The dipole moment μ_z of VO₂⁺ from energy bounds alone

VO₂⁺ lies in the yz plane, with z pointing from V along the bisector of its two equal bonds. It has V–O = 1.54 Å and ∠OVO = 106°. Ĥ is the Coulomb Hamiltonian of 10 electrons (28 more are frozen) in 9 orbitals: 5b₂² 1a₂² 3b₁² 9a₁² 6b₂² of Hartree–Fock (RHF) in def2-TZVP, and the lowest 4 of the 6 virtual combinations closest to the MINAO space. Its rounded integrals define a finite-basis problem, not the continuum one. Energies are in mEh, with totals counted from E(RHF) = −1092.219 Eh. The Fock levels are 5b₂ −855 (64% on O), 1a₂ −805 (66% on O), 3b₁ −780 (79% on O), 9a₁ −777 (77% on O), 6b₂ −740 (99% on O), 10a₁ −250 (88% on V), 4b₁ −201 (79% on V), 11a₁ −171 (80% on V) and 2a₂ −166 (66% on V). Percentages are uncertified weights of orbitals on sets of like atoms and, below, of vectors in excitations i → a of the RHF determinant (only the largest are listed).

ψ is the lowest of 1368 ¹A₁ states (in C₂v), and A is the dipole moment μ_z, Σqz over all charges q, about the centre of nuclear charge (in D). Operators are projected on these states. Enclose ⟨A⟩ in ψ from the concavity of the lowest energy of Ĥ + λA, using a sharp floor under the second level and these trial states, found anew at each λ in fixed orbitals: configuration interaction truncated by excitation rank. Bounds are rounded outwards. Widths are taken from the printed bounds; other table entries, intermediate steps and diagnostics use unrounded values.

As exceptions, the worked example's bounds on ⟨A⟩, its δ, each λ* and ratios quoted in the text come from the printed numbers. The Ritz bound U is rounded up, and Temple's L down.

Shell by shell, RHF gives 9.958 (frozen electrons) − 2×1.161 (5b₂) − 2×1.144 (1a₂) − 2×1.801 (3b₁) − 2×1.752 (9a₁) − 2×2.344 (6b₂) ≈ −6.45. A's spectrum lies between A₋ = −12 and A₊ = 23.7. With ψ as a trial state, the lowest ¹A₁ level of Ĥ + λ(A + 6.4) obeys E₀(λ) ≤ E₀(0) + λ(⟨A⟩ + 6.4). So ⟨A⟩ is enclosed by a Ritz bound U ≥ E₀(0) and Temple's L = E − σ²/(β − E) ≤ E₀(±λ), where E and σ are a trial state's mean energy and spread. β is the second level (at λ = 0, 40% 9a₁ → 10a₁) rounded down, and is proved by an untimed Cholesky factorization after lifting the lowest state. λ is in mEh per D.

CISDTQ (717 functions) has U = −140.5. At λ = 50, L = −131.26 − 41.580²/(75 + 131.26) ≈ −139.7, so ⟨A⟩ ≥ −6.4 + (−139.7 + 140.5)/50 ≈ −6.4. At λ = −50, L = −239.16 − 61.263²/(−121 + 239.16) ≈ −271.0, so ⟨A⟩ ≤ −6.4 + (−140.5 + 271.0)/50 ≈ −3.7.
λ | E | σ | β | L | ⟨A⟩
−100 | −430.7 | 120 | −426 | −3539.2 | ≤ 27.6
−50 | −239.2 | 61.3 | −121 | −271.0 | ≤ −3.7
−20 | −169.4 | 74.1 | −22 | −206.7 | ≤ −3.0
−10 | −153.2 | 74.8 | 0 | −189.7 | ≤ −1.4
0 | −140.6 | 73.2 | 20 | −174.0 | –
10 | −131.6 | 69.6 | 37 | −160.4 | ≥ −8.4
20 | −126.1 | 64.1 | 50 | −149.5 | ≥ −6.9
50 | −131.3 | 41.6 | 75 | −139.7 | ≥ −6.4
100 | −209.4 | 29.7 | 73 | −212.6 | ≥ −7.2

Summed over excited states, the uncertified curvature −E₀″(0) is χ = 2×0.721²/457 (23% 9a₁² → 2a₂²) + 2×1.04²/474 (12% 6b₂² → 10a₁²) + 2×0.921²/482 (12% 3b₁ 6b₂ → 11a₁ 2a₂) + 2×1.19²/488 (26% 3b₁ 6b₂ → 10a₁ 2a₂) + … ≈ 0.0347. If the uncertainty δ = U − L(0) = 33.5 and χ stayed constant, ±λ would give a width of 2δ/λ + χλ, which is least, 3.0, at λ* = √(67.0/0.0347) ≈ 44. Of the actual 2.7, rounding aside, about 67% comes from curvature, 29% from the errors of L and the rest from the error of U.

For each trial space, trying round λ in a range set by λ*, the excitation gap and A's spread, and with the width in units of 1.15, the distance from RHF's −6.45 to the uncertified true −5.30:
trial | dimension | ms each | δ | λ* | best λ tried | lower | upper | width
RHF | 1 | <0.1 | 6400 | 610 | 100, −5 | A₋ | A₊ | 31
CISD | 66 | 0.4 | 280 | 130 | 100, −50 | −9 | 3 | 10
CISDT | 274 | 2 | 73 | 65 | ±50 | −7.1 | 0.6 | 6.7
CISDTQ | 717 | 25 | 34 | 44 | ±50 | −6.4 | −3.7 | 2.3
CISDTQ5 | 1113 | 110 | 2.5 | 12 | ±10 | −5.75 | −4.91 | 0.73
CISDTQ56 | 1322 | 190 | 0.13 | 2.7 | ±2 | −5.40 | −5.19 | 0.18

From CISDTQ to CISDTQ56, δ shrinks 260-fold and the width 13-fold. The RHF value, −6.446, is first excluded by CISDTQ, and CISDTQ56 proves that correlation in this space raises ⟨A⟩ by 1.04 to 1.26 D. ⟨A⟩ is negative, as CISDTQ is the first to prove. Of the uncertified shift, 1.15, changes of occupation (chiefly 1a₂ −0.111, 3b₁ −0.115, 9a₁ −0.073, 4b₁ +0.108 and 2a₂ +0.119) supply 0.92. The other 0.23 is off-diagonal, A_pq times the density matrix, with its largest terms from 3b₁–4b₁ (2×1.47×0.0581 ≈ 0.17), 9a₁–11a₁ (2×1.01×0.0447 ≈ 0.090) and 9a₁–10a₁ (2×1.22×0.0348 ≈ 0.085).

Varying V–O, with new orbitals, CISDTQ56 gives:
V–O | RHF value | β − U | δ | λ | lower | upper
1.40 Å | −5.65 | 224 | 0.033 | ±2 | −4.872 | −4.778
1.54 Å | −6.45 | 163 | 0.13 | ±2 | −5.40 | −5.19
1.70 Å | −6.96 | 114 | 0.37 | ±5 | −5.60 | −5.23